Certified correlations of the spin-1 Heisenberg sawtooth chain

Each cell n ∈ ℤ has spins aₙ and bₙ of length 1 (ħ = 1), and

H = Σₙ [aₙ·bₙ + bₙ·aₙ₊₁ − aₙ·aₙ₊₁].

Bound the mean of O = aₙ·bₙ₊₁, averaged over n, in every ground state, and then other correlations.

Bounds are rounded outwards (lower ones down, upper ones up). Widths come from the printed bounds.

The spectrum of O runs from −2 to 1. A matrix-product state of bond dimension χ = 48 has energy at most U = −3.6325 per cell. A ground state of H is a trial state for H + tΣₙO, so if that operator's energy is at least L(t), then t⟨O⟩ ≥ L(t) − U.

For t = 1, that operator is the sum of the translates of

K = a₂·b₂ + b₂·a₃ − 0.5 a₁·a₂ − 0.5 a₂·a₃ + a₁·b₂.

The cluster also holds b₁, which this operator leaves free but the sectors count. The lowest sectors of K begin at −5 for total spin 1, −5 for 2 and −5 for 3. So ⟨O⟩ ≥ (−5 + 3.6325)/1 ≥ −1.368.

For t = −0.5, take

K = a₂·b₂ + b₁·a₂ − a₁·a₂ − 0.5 a₁·b₂.

The lowest sectors of K begin at −3.280 for total spin 0, −3.3591 for 1 and −3.229 for 2. So ⟨O⟩ ≤ (−3.360 + 3.6325)/(−0.5) ≤ −0.545.

Averaged over translations, any state's density matrix on the consecutive sites a₁, b₁, a₂, b₂, a₃, b₃, a₄ (written a₁…a₄) has equal marginals on its first and last five spins. Minimizing the energy over all such matrices, at round values of t picked with hindsight from the optimization below, gives:

t | L(t) | ⟨O⟩
−1 | −3.236 | ≤ −0.396
−0.5 | −3.307 | ≤ −0.651
−0.2 | −3.5366 | ≤ −0.479
0.5 | −4.246 | ≥ −1.227
1 | −4.855 | ≥ −1.223
2 | −6.238 | ≥ −1.303

With t optimized for each side, and shown rounded, the interval closes as follows. Each row rests on separate certificates, which are not printed. Widths are fractions of the operator's spectral range.

best cluster tried of each length, by L(0) | L(0) | best t (lower, upper) | ⟨O⟩ | width | time
a₁…b₂ | −4.00001 | 2.981, −0.4194 | −1.815 to −0.574 | 41% | 0.09 s
a₁…a₃ | −3.791 | 1.16, −0.495 | −1.366 to −0.629 | 25% | 0.2 s
a₁…b₃ | −3.791 | 1.16, −0.487 | −1.366 to −0.641 | 24% | 0.3 s
a₁…a₄ | −3.718 | 0.723, −0.52 | −1.212 to −0.651 | 19% | 1 s

Without any U, a₁…a₄ allows −2 to 1; with U = −2.99999 (χ = 1), −1.592 to 0.236; with U = −3.502 (χ = 2), −1.345 to −0.427; with U = −3.577 (χ = 4), −1.278 to −0.551; with U = −3.6237 (χ = 8), −1.224 to −0.635.

The same method bounds other means. The last two columns, from the density matrix that gives L(0) and from the trial state, are uncertified.

operator | spectral range | proved on a₁…a₄ | width | at L(0) | trial state
aₙ·bₙ | 3 | −1.593 to −1.157 | 15% | −1.396 | −1.375
aₙ·aₙ₊₁ | 3 | 0.798 to 0.990 | 6.4% | 0.925 | 0.882
(aₙ·bₙ)² | 3 | 2.098 to 2.894 | 27% | 2.479 | 2.433
bₙ·bₙ₊₁ | 3 | 0.778 to 0.990 | 7.1% | 0.925 | 0.881
aₙ·bₙ₊₁ | 3 | −1.212 to −0.651 | 19% | −0.955 | −0.836
aₙ·aₙ₊₂ | 3 | 0.563 to 0.980 | 14% | 0.852 | 0.687
bₙ·bₙ₊₂ | 3 | 0.544 to 0.980 | 15% | 0.852 | 0.688
aₙ·bₙ₊₂ | 3 | −1.214 to −0.471 | 25% | −0.955 | −0.631

These averages over n have consequences. The spins aₙ and bₙ are entangled for at least some n, as −1.157 < −1, the limit for separable states.